A two-dimensional exciton near a dielectric interface

At the distance d = 0.25 begins a medium with 3 times the permittivity, so v = 1/r − 0.5/√(r² + 0.25). In excitonic units the relative motion in the continuum plane has H = −½∇² + V, with V = −v. Enclose E, the lowest level with angular momentum m = 2.

Bounds are rounded outwards (lower ones down, upper ones up), and coefficients so as to raise the parabola. Gaps and percentages come from the printed numbers.

On radial functions, with measure r dr, H = −½(d²/dr² + (1/r)d/dr) + 2/r² + V. Near 0, v ≈ 1/r − 1, and far out v ≈ 0.5/r + 0.0625/r³. Since V ≥ −1/r, the Coulomb level with no nodes, n = 5/2, gives E ≥ −1²/(2·2.5²) = −2/25. V is concave in r², so it lies below the parabola −0.04169 + 0.00004292r² that touches at r = 18. Its frequency is ω = √0.00008584, so E ≤ −0.04169 + 3ω ≤ −0.01389.

The positive function ψ = r² (r + 0.13)^(−0.0507) exp(−0.2r) has
  Hψ/ψ = V − 0.02 + 1.475/r − 0.98514/(r + 0.13) − 0.026635245/(r + 0.13)².
Interval arithmetic shows that this exceeds −0.0204 everywhere, so by Barta's theorem E does too.
Some values, each from the unrounded v:
r | r·v | V | parabola | Hψ/ψ
0.4 | 0.688 | −1.72 | −0.0417 | −0.00521
1 | 0.553 | −0.553 | −0.0416 | 0.00955
4 | 0.504 | −0.126 | −0.0410 | −0.0173
7 | 0.501 | −0.0716 | −0.0396 | −0.0196
10 | 0.501 | −0.0501 | −0.0374 | −0.0201
20 | 0.500 | −0.0250 | −0.0245 | −0.0203
40 | 0.500 | −0.0125 | 0.0270 | −0.0202
70 | 0.500 | −0.00714 | 0.169 | −0.0201

Temple's E ≥ ⟨H⟩ − variance/(ρ − ⟨H⟩) needs a floor ρ under all but one level of m = 2. Counting nodes in a staircase below V gives ρ = −0.0105. The trial φ = r² (1 − 0.25r)exp(−0.15r) has Hφ = r² (0.1075 + 0.0028125r)exp(−0.15r) + (V + 1/r)φ, so ⟨H⟩ ≈ 0.00536 − 0.02009 = −0.01473, the first term being kinetic, with variance 2.72e-5. Subtracting 2.72e-5/0.00423 gives E ≥ −0.0212.

Lehmann's and Ritz's bounds from r² (1 + (α − 0.4)r)exp(−αr), with a geometric sequence of α chosen afresh in each row. The moments (uncertified) are Ritz's, and the variance is that of the mixture with the highest Temple bound. Gaps are relative to the binding at the best upper bound.
functions | first α | ratio | ⟨r⟩ | ⟨v⟩ | variance | lower | upper | gap/binding | seconds, given the α
1 | 0.15 | – | 28.0 | 0.0201 | 2.7e-5 | −0.0212 | −0.0147 | 0.32 | 0.007
2 | 0.33 | 1.2 | 13.2 | 0.0440 | 1.6e-5 | −0.0214 | −0.0196 | 0.090 | 0.009
3 | 0.28 | 1.5 | 14.3 | 0.0414 | 1.5e-6 | −0.02015 | −0.02000 | 0.0075 | 0.01
5 | 0.2 | 1.5 | 14.9 | 0.0403 | 4.4e-7 | −0.020100 | −0.020065 | 0.0017 | 0.01
8 | 0.2 | 1.3 | 14.9 | 0.0403 | 2.0e-8 | −0.02006712 | −0.02006651 | 3.0e-5 | 0.02
12 | 0.2 | 1.2 | 14.9 | 0.0403 | 9.8e-11 | −0.0200665576 | −0.0200665507 | 3.4e-7 | 0.03

So −0.0200665576 ≤ E ≤ −0.0200665507. Half of the variance comes from r < 9.5 with one function, and from r < 7.0 with 12. Relative to the binding energy, the earlier lower bounds fall short of the best upper one by 299% (Coulomb) and 1.7% (Barta).

Some low levels:
m, level | parabola | lower | upper
0, 1 | −0.1335 | −1.276047 | −1.276046
1, 1 | −0.0312 | −0.057993 | −0.057989
0, 2 | −0.01389 | −0.073165 | −0.073164
2, 1 | −0.01389 | −0.020067 | −0.020066
1, 2 | −0.00781 | −0.020503 | −0.020502
0, 3 | −0.00498 | −0.023465 | −0.023463
So 2p lies at least 0.0151 above 2s, with which 1/r makes it degenerate. The first two s levels' upper bounds give binding energies in the ratio 17, against 9 for 1/r.